Weighted clusters for the transverse-field Ising ferromagnet on a modulated triangular lattice, J = (−0.2, −0.4, −1), h = 3

Spins 1/2 with Pauli matrices X, Y, Z sit on an infinite triangular lattice with a periodic pattern of couplings. Its 2D cell has two sites (A, B), and A(1,0) is A shifted by (1,0) cells. Each cell's six bonds form three symmetry classes:
class 1, J₁ = −0.2: A–A(1,0) (making chains)
class 2, J₂ = −0.4: B–B(1,0) (making chains)
class 3, J₃ = −1: A–B, A–B(1,0), A–B(0,1), A–B(1,1) (making a connected net)
H = Σ J ZᵢZⱼ − h Σ Xᵢ counts each bond once, with h = 3. Bound the ground-state energy per site, e.

Bounds are rounded outwards (lower ones down, upper ones up), and a tiny safety margin can shift even round values. Unless stated otherwise, gaps and percentages come from the printed numbers.

Let z₁, z₂, z₃ be the means of ⟨ZZ⟩ over each class and x(A), x(B) those of ⟨X⟩ over each letter's sites. Then e = −0.1 z₁ − 0.2 z₂ − 2z₃ − 1.5 x(A) − 1.5 x(B). A site's X term anticommutes with its half of its bonds, of norm 2.2 at an A site and 2.4 at a B site. Their squares add, so e ≥ −(1/2)√(3² + 2.2²) − (1/2)√(3² + 2.4²) ≥ −3.7811.

Any state bounds e from above. These repeat a unit along the given cell vectors, perhaps with commuting or disjoint gates on top, so that interval arithmetic can evaluate them on the infinite lattice.
optimized unit | repeated by | e ≤
two unentangled spins | (1,0) (0,1) | −3.2790
two spins with 6 commuting gates exp(−iθSᶻSᶻ), one a bond, in local axes | (1,0) (0,1) | −3.3071
one 16-site cluster | (3,1) (2,−2) | −3.3005
one 16-site cluster joined by three 4-site gates | (3,1) (2,−2) | −3.3097

For Anderson's cluster bound, spread one cell's total couplings, −0.2 for z₁, −0.4 for z₂, −4 for z₃, −3 for x(A) and −3 for x(B), over the matching terms in a cluster, to make an operator W. Averaged over its symmetry copies, ⟨W⟩ = 2e in the ground state, so e ≥ λ/2 for its lowest eigenvalue λ. The weights can be tuned, and other terms added with weights that cancel over equivalent places, since neither changes that average. These are five of 38 clusters tried with tuned weights, each the best trade-off of bound and simplicity in its size range, except IV, picked as a weaker contrast:
I, A with five of its six neighbours: A, A(−1,0), B, B(0,1), B(1,0), B(1,1)
II, a triangle with five of its nine neighbours: A, B, A(−1,0), B(0,1), B(1,0), B(−1,0), A(0,−1), A(−1,−1)
III, a triangle with seven of its nine neighbours and one further site: A, B, A(−1,0), B(0,1), A(0,−1), A(−1,−1), B(0,−1), B(1,0), B(−1,0), B(1,1), B(−1,1)
IV, B with its six neighbours and four further sites: B, B(1,0), B(−1,0), A, A(−1,0), A(0,−1), A(−1,−1), A(1,0), A(−2,0), A(1,−1), A(−2,−1)
V, B with its six neighbours and six further sites: B, B(1,0), B(−1,0), A, A(−1,0), A(0,−1), A(−1,−1), B(0,1), B(0,−1), B(1,1), B(1,−1), B(−1,1), B(−1,−1)

The table has certified lower bounds on e, with the number of free weights in brackets. The gap is from a row's best bound to the best trial state's energy, relative to that energy's magnitude, 3.3097.
cluster | sites | bonds by class | equal weights | tuned weights | added pair terms | added three-site terms | gap | seconds
I | 6 | 1+2+6 | −3.4523 | −3.4057 (4) | −3.4055 (11) | −3.4055 (34) | 2.9% | 0.3
II | 8 | 2+2+10 | −3.4263 | −3.3699 (8) | −3.3667 (21) | −3.3666 (92) | 1.7% | 2
III | 11 | 2+4+14 | −3.4026 | −3.3434 (13) | −3.3358 (56) | not run | 0.79% | 13
IV | 11 | 6+2+12 | −3.3943 | −3.3594 (5) | −3.3577 (20) | −3.3576 (118) | 1.4% | 37
V | 13 | 2+6+16 | −3.3928 | −3.3352 (7) | −3.3296 (33) | not run | 0.60% | 15
On V, tuned weights close 69% of the gap from −3.3928 and added pair terms 6.7%.

Number the sites of III from 1 to 11. Each row's terms share its weight evenly.
for | terms | equal weight | mean in a ground state of that W | tuned weight
z₁ | 1–3 | −0.1 | 0.466 | −0.22
z₁ | 5–6 | −0.1 | 0.394 | 0.02
z₂ | 2–8, 2–9 | −0.2 | 0.549 | −0.47
z₂ | 4–10, 4–11 | −0.2 | 0.373 | 0.07
z₃ | 1–2, 2–3 | −4/7 | 0.573 | −1.34
z₃ | 1–4, 3–4 | −4/7 | 0.515 | −0.45
z₃ | 1–8, 3–9 | −4/7 | 0.495 | −0.46
z₃ | 1–10, 3–11 | −4/7 | 0.411 | −0.49
z₃ | 2–5, 2–6 | −4/7 | 0.526 | −0.98
z₃ | 5–7, 6–7 | −4/7 | 0.429 | −0.13
z₃ | 5–8, 6–9 | −4/7 | 0.463 | −0.15
x(A) | 1, 3 | −1.5 | 0.721 | −2.24
x(A) | 5, 6 | −1.5 | 0.786 | −0.76
x(B) | 2 | −3/7 | 0.580 | −1.94
x(B) | 4 | −3/7 | 0.740 | −0.2
x(B) | 7 | −3/7 | 0.826 | −0.05
x(B) | 8, 9 | −6/7 | 0.762 | −0.63
x(B) | 10, 11 | −6/7 | 0.877 | −0.18
Equal weights let x(B) be 0.580 on site 2 but 0.877 on the equivalent site 10. Tuning gives these two terms the weights −1.9 and −0.090, and both means become 0.747 in a mixture of the tuned W's lowest states. With these rounded weights, interval Cholesky factorization proves W ≥ −6.6868, so e ≥ −3.3434.

That optimum still tells apart operators that the lattice makes equivalent. Added terms equalize the sets (a), (b) and (c) in turn, each the best of up to four tried, using six of the 43 further free weights.
set | added terms | mean just before its turn | weight
(a) | Z₂Z₄ | 0.434 | 0.13
(a) | Z₂Z₇ | 0.417 | −0.45
(a) | Z₈Z₁₀, Z₉Z₁₁ | 0.469 | 0.32
(b) | Z₂Z₁₀, Z₂Z₁₁ | 0.426 | −0.2
(b) | Z₄Z₈, Z₄Z₉ | 0.468 | 0.1
(b) | Z₇Z₈, Z₇Z₉ | 0.462 | 0.1
(c) | Y₂Y₄ | −0.020 | 0.08
(c) | Y₂Y₇ | −0.029 | −0.2
(c) | Y₈Y₁₀, Y₉Y₁₁ | −0.004 | 0.12
The 18 earlier weights are now −0.22, 0.02, −0.5, 0.1, −1.49, −0.43, −0.45, −0.48, −1.02, −0.07, −0.06, −2.3, −0.7, −2.47, 0, −0.24, −0.21, −0.08. With this rounding, W ≥ −6.6779, so e ≥ −3.3390, a gain of 0.0044. With unrounded weights, the three steps bring 33%, 44% and 23% of the gain. The table's −3.3358 comes from a separate certificate, with all 56 free weights tuned to seven decimals.

The best lower bound is the table's entry for V with added pair terms, whose certificate isn't printed. So −3.3296 ≤ e ≤ −3.3097, which is 0.0307 to 0.0506 below the unentangled state's −3.2790. Quantum Monte Carlo on 896 sites at temperature 1/10 gives an uncertified −3.3122 ± 0.0010.
uncertified mean | optimum of cluster V | best trial state | difference × coefficient in e
z₁ | 0.4546 | 0.4889 | −0.0034
z₂ | 0.4706 | 0.5276 | −0.0114
z₃ | 0.4827 | 0.5321 | −0.0988
x(A) | 0.7457 | 0.7077 | 0.0570
x(B) | 0.7374 | 0.6864 | 0.0765
The last column adds up to 0.0199, which is cluster V's gap.

Retuning cluster III, without added terms, at other values of h gives these bounds, beside some of its uncertified means:
h | e ≥ | x(A) | x(B)
0 | −2.3001 | 0.00 | 0.00
1 | −2.4094 | 0.23 | 0.21
2 | −2.7438 | 0.47 | 0.44
4 | −4.1951 | 0.92 | 0.91
5 | −5.1378 | 0.96 | 0.96
7 | −7.0886 | 0.98 | 0.98
Used as a trial state at another h, the original ground state has energy e + (−0.5 x(A) − 0.5 x(B))(h − 3), which can't be below that row's bound. Since e ≤ −3.3097, h = 4 gives 0.5 x(A) + 0.5 x(B) ≤ (−4.1951 + 3.3097)/(−1) ≤ 0.886 and h = 2 gives 0.5 x(A) + 0.5 x(B) ≥ (−2.7438 + 3.3097)/1 ≥ 0.565.